The third electron miniband of a nonpolar GaN/AlGaN superlattice with six layers in 7.8 nm

At zero in-plane momentum, an electron's envelope u(z) has H = −(d/dz) p (d/dz) + V, with p = (38.1/m) meV nm² for a relative mass m. These model layers repeat without end:

layer | material | d (nm) | V (meV) | m
1 | Al0.5Ga0.5N | 1 | 850 | 0.26
2 | GaN | 2.5 | 0 | 0.2
3 | Al0.1Ga0.9N | 0.5 | 160 | 0.21
4 | Al0.5Ga0.5N | 1 | 850 | 0.26
5 | GaN | 2 | 0 | 0.2
6 | Al0.1Ga0.9N | 0.8 | 160 | 0.21

Enclose miniband 3 for all Bloch vectors, in meV.

All bounds are rounded outwards (lower ones down, upper ones up). Widths, gaps and percentages come from the printed bounds.

A free (Neumann) cut lets u jump, so it can only lower the levels. A hard (Dirichlet) one forces u = 0, and can only raise them. Neither leaves any dependence on the Bloch vector. Cutting all six interfaces leaves boxes with levels V + p(jπ/d)², from j = 0 if free and j = 1 if hard. Here p ≈ 146.54, 190.50, 181.429, 146.54, 190.50, 181.429 and pπ²/d² ≈ 1446.3, 300.83, 7162.5, 1446.3, 470.04, 2797.9. Rounded outwards, the free levels start 0, 0, 160, 160 and the hard ones 301, 471, 1204, 1881.

Cutting through the middles of layers 1 and 4 leaves two wells.

between layers | lowest free levels ≥ | lowest hard levels ≤
1 and 4 | 112.5, 425.1, 863.3 | 133.2, 525.3, 1153.2
4 and 1 | 136.9, 484.1 | 161.9, 609.1

Sorted, these put miniband 3 in [425.1, 525.3] and miniband 4 above 484.1, which doesn't separate them.

Each level is certified by a count. A layer's solution with end values u and w gives ⟨H − E⟩ = a(u² + w²) − 2buw, where q = √(|E − V|/p), a = pq cot qd and b = pq/sin qd (hyperbolic if E < V). Adding these forms gives an exact Schur complement, a cyclic matrix in which neighbouring interfaces couple by −b (the last by +b if u is antiperiodic). So the levels below E number Σ ⌊qd/π⌋, over layers with E > V, plus that matrix's negative pivots (Wittrick–Williams).

By Floquet theory the bottom of miniband 3 is the third periodic level. At E = 445.1, with p and q unrounded in the later columns:

layer | E − V | q | qd | a | b
1 | −404.9 | 1.6623 | 1.662 | 261.77 | 95.87
2 | 445.1 | 1.5286 | 3.821 | 360.24 | −463.21
3 | 285.1 | 1.2536 | 0.627 | 314.05 | 387.75
4 | −404.9 | 1.6623 | 1.662 | 261.77 | 95.87
5 | 445.1 | 1.5286 | 3.057 | −3438.61 | 3450.91
6 | 285.1 | 1.2536 | 1.003 | 145.12 | 269.79

From the interface before layer 1, the diagonal is 406.89, 622.01, 674.29, 575.82, −3176.84, −3293.49 and the corner entry −269.79. These rounded entries have pivots 407, 599, 316, 101, −3268, 0.73, of the same signs as the exact ones, so the count is 1 + 1 = 2 and the bottom is above 445.1.

The top of miniband 3 is the third antiperiodic level. At E = 470.6:

layer | E − V | q | qd | a | b
1 | −379.4 | 1.6091 | 1.609 | 255.45 | 98.29
2 | 470.6 | 1.5717 | 3.929 | 298.02 | −422.45
3 | 310.6 | 1.3084 | 0.654 | 309.55 | 390.09
4 | −379.4 | 1.6091 | 1.609 | 255.45 | 98.29
5 | 470.6 | 1.5717 | 3.143 | 160014.37 | −160014.65
6 | 310.6 | 1.3084 | 1.047 | 137.20 | 274.18

From the interface before layer 1, the diagonal is 392.65, 553.47, 607.57, 565.00, 160269.82, 160151.57 and the corner entry 274.18. These rounded entries have pivots 393, 529, 270, 1.7, 154463, −44.0, of the same signs as the exact ones, so the count is 2 + 1 = 3 and the top is below 470.6.

Bisecting on the same count gives the levels for each choice of cut:

cut at | bottom ≥ | top ≤ | excess over the last row's width | time
every interface | 160 | 1204 | 4015% | –
every barrier | 425.1 | 525.3 | 295% | 0.4 s
middle of layer 1 only | 438.3 | 489.6 | 102% | 89 ms on average
middle of layer 2 only | 156 | 512 | 1303% | –
middle of layer 3 only | 403 | 534 | 416% | –
middle of layer 4 only | 440.4 | 483.4 | 69% | –
middle of layer 5 only | 196 | 481 | 1023% | –
middle of layer 6 only | 444.62 | 470.61 | 2.4% | –
no cut | 445.15 | 470.52 | – | 83 ms

The free cut in layer 1 loses about 6.9 at the bottom. Adding γu² just after it and subtracting γu² just before it changes nothing in the uncut crystal, but makes the bound 443.16 at γ = 42, 445.15 at γ = 84 and 422.60 at γ = 170 meV nm. These γ are chosen from the uncut crystal's edge state, as about half, once and twice its p(du/dz)/u ≈ 84.5 there.

With no cut, the bottom is also at most 445.16 and the top at least 470.51, so the width lies in [25.35, 25.37]. Miniband 2 ends in [153.14, 153.15], so the gap below lies in [292.00, 292.02]. Miniband 4 starts in [535.41, 535.42], so the gap above lies in [64.89, 64.91].